Is there a complete gap above band 2 of a rectangular lattice with plane group p2gg?

An atom in the infinite continuum has H = −∇² + V with

V = 1.5 cos x cos y + sin x sin 2y.

The coordinates are the phases bᵢ·r of the cell's reciprocal basis, so ∇² = ∂x² + 0.75∂y², with energies in units of ħ²b₁²/2m. Reciprocal vectors G = (h, j) have integer entries, and |G|² = h² + 0.75j². Bound Δ = min E₃(k) − max E₂(k), over the whole Brillouin zone of the primitive cell.

Bounds are rounded outwards (lower ones down, upper ones up), and squared distances are rounded up. Percentages and bounds on Δ come from the printed numbers, unless marked “before rounding” or “by slope”.

Term by term V ≥ −(1.5×1 + 1×1) = −2.5, and subdividing the cell proves V ≥ v = −1.57. Treated as separate oscillators (uncertified), the wells give no gap above band 2, to the digits shown.

well at (in units of π) | per primitive cell | V | curvatures κ | quanta √(2κ) | lowest level
(0.18, 0.85) | 4 | −1.56 | 0.673, 3.05 | 1.16, 2.47 | 0.26

Symmetry and time reversal leave 1/4 of the zone, a quadrilateral with corners Γ = (0, 0), Y = (0, 1/2), X = (1/2, 0) and S = (1/2, 1/2), where |k|² ≤ 7/16. Plane waves up to a cutoff give upper bounds. On the rest H(k) ≥ d(G) = (|G| − |k|max)² − 1.57. If every d exceeds 0.9, subtracting Σ V|G⟩⟨G|V/(d − 0.9) over them (Schur) gives a lower matrix, whose levels below 0.9 are lower bounds at every k. Where a coarse search puts the edges, the two matrices give:

G² up to | waves | least d | E₂ at Γ | E₃ at S
3 | 11 | (√4 − 0.661)² − 1.57 ≈ 0.2 | ≤ 0.071, no lower bound | ≤ 0.609, no lower bound
6.75 | 23 | (√7 − 0.661)² − 1.57 ≈ 2.4 | [−0.081, 0.006] | [0.445, 0.520]
13 | 51 | (√15.75 − 0.661)² − 1.57 ≈ 9.4 | [−0.01518, −0.01484] | [0.49940, 0.49980]
27 | 95 | (√27.75 − 0.661)² − 1.57 ≈ 19.7 | [−0.015029, −0.015027] | [0.499658, 0.499661]

With 95 waves, the symmetry points and corners show that Δ ≤ 0.5 + 0.016 = 0.516:

k | levels for V = 0 | lower bands, roughly | E₂ | E₃
Γ | 0, 3/4 (×2) | −0.35 | [−0.016, −0.015] | [0.527, 0.528]
Y | 3/16 (×2), 19/16 (×4) | −0.22 | [−0.222, −0.221] | [0.758, 0.759]
X | 1/4 (×2), 1 (×4) | −0.20 | [−0.198, −0.197] | [0.649, 0.650]
S | 7/16 (×4) | −0.18 | [−0.179, −0.178] | [0.499, 0.500]

In between, use that H(k) − |k|² is affine in k. Cut the domain into six cells and freeze the two lowest states of each centre. Their top Ritz value is at least E₂ and convex in k, so the corners prove E₂ ≤ 0.045:

corners | top Ritz value there
Γ, (0, 1/4), (1/4, 1/4) | 0.044, −0.069, −0.071
Γ, (1/4, 0), (1/4, 1/4) | 0.045, −0.043, −0.071
(0, 1/4), Y, (1/4, 1/4) | −0.080, −0.193, −0.059
(1/4, 0), X, (1/4, 1/4) | −0.055, −0.152, −0.053
(1/4, 1/4), Y, S | −0.085, −0.145, −0.084
(1/4, 1/4), X, S | −0.070, −0.121, −0.100

For E₃, cut the domain afresh, and in each cell add to the lower matrix a large multiple of the projector on the centre's two lowest states. That has rank two, so the least eigenvalue μ is still at most E₃. For any point c, μ − |k − c|² is concave in k, so its least value at the corners bounds the whole cell. With rounded entries this gives E₃ ≥ 0.444:

corners | μ there | c | squared distance to c | least difference
Γ, Y, (1/4, 1/4) | 0.446, 0.717, 0.529 | (0.03, 0.03) | 0.002, 0.167, 0.085 | 0.444
Γ, X, (1/4, 1/4) | 0.512, 0.592, 0.520 | (0.17, 0.04) | 0.031, 0.111, 0.040 | 0.480
(1/4, 1/4), Y, (1/4, 1/2) | 0.509, 0.738, 0.593 | (1/4, 1/4) | 0, 0.110, 0.047 | 0.509
(1/4, 1/4), (1/4, 1/2), S | 0.542, 0.583, 0.446 | (0.48, 0.48) | 0.093, 0.054, 0.001 | 0.445
(1/4, 1/4), X, (1/2, 1/4) | 0.498, 0.624, 0.550 | (0.27, 0.25) | 0.001, 0.100, 0.053 | 0.497
(1/4, 1/4), (1/2, 1/4), S | 0.540, 0.539, 0.453 | (0.47, 0.47) | 0.085, 0.038, 0.002 | 0.451

Conversely, E₂ ≥ −0.0150281 at Γ and E₃ ≤ 0.4996604 at S, so Δ ≤ 0.5146885. The slack is the distance to that, as a share of its size. Now bisect the worst cell repeatedly, each half keeping its parent's bound if that is better. Here the corner values and distances aren't rounded. For comparison, the last column uses only that √(E + 1.57) has slope at most 1 in k, with at least as many cells.

cells | max E₂ ≤ | min E₃ ≥ | Δ ≥ | slack | time | Δ ≥, by slope
2 + 2 | 0.165 | 0.282 | 0.117 | 77% | 13 ms | −1.261
6 + 6 | 0.045 | 0.445 | 0.400 | 22% | 53 ms | −0.594
24 + 24 | −0.0148 | 0.4986 | 0.5134 | 0.25% | 0.2 s | 0.030
100 + 100 | −0.0150274 | 0.4996586 | 0.5146860 | 0.00049% | 0.97 s | 0.334

So 0.5146860 ≤ Δ ≤ 0.5146885, and the gap is complete. Before rounding, the cutoff's uncertainty in the two levels behind the upper bound makes up nearly all of this interval. Discarding the cells whose bounds rule them out puts the maximum within 0.002 of Γ and the minimum within 0.004 of S, up to symmetry, so the gap is indirect.

The same proof at other depths gives:

V scaled by | max E₂ | min E₃ | Δ
0.25 | [0.637, 0.639] | [0.512, 0.513] | [−0.127, −0.124]
0.5 | [0.440, 0.441] | [0.548, 0.550] | [0.107, 0.110]
0.75 | [0.219, 0.220] | [0.544, 0.545] | [0.324, 0.326]
1 | [−0.0150281, −0.0150274] | [0.4996586, 0.4996604] | [0.5146860, 0.5146885]

The gap opens between 0.25 and 0.5 times this depth.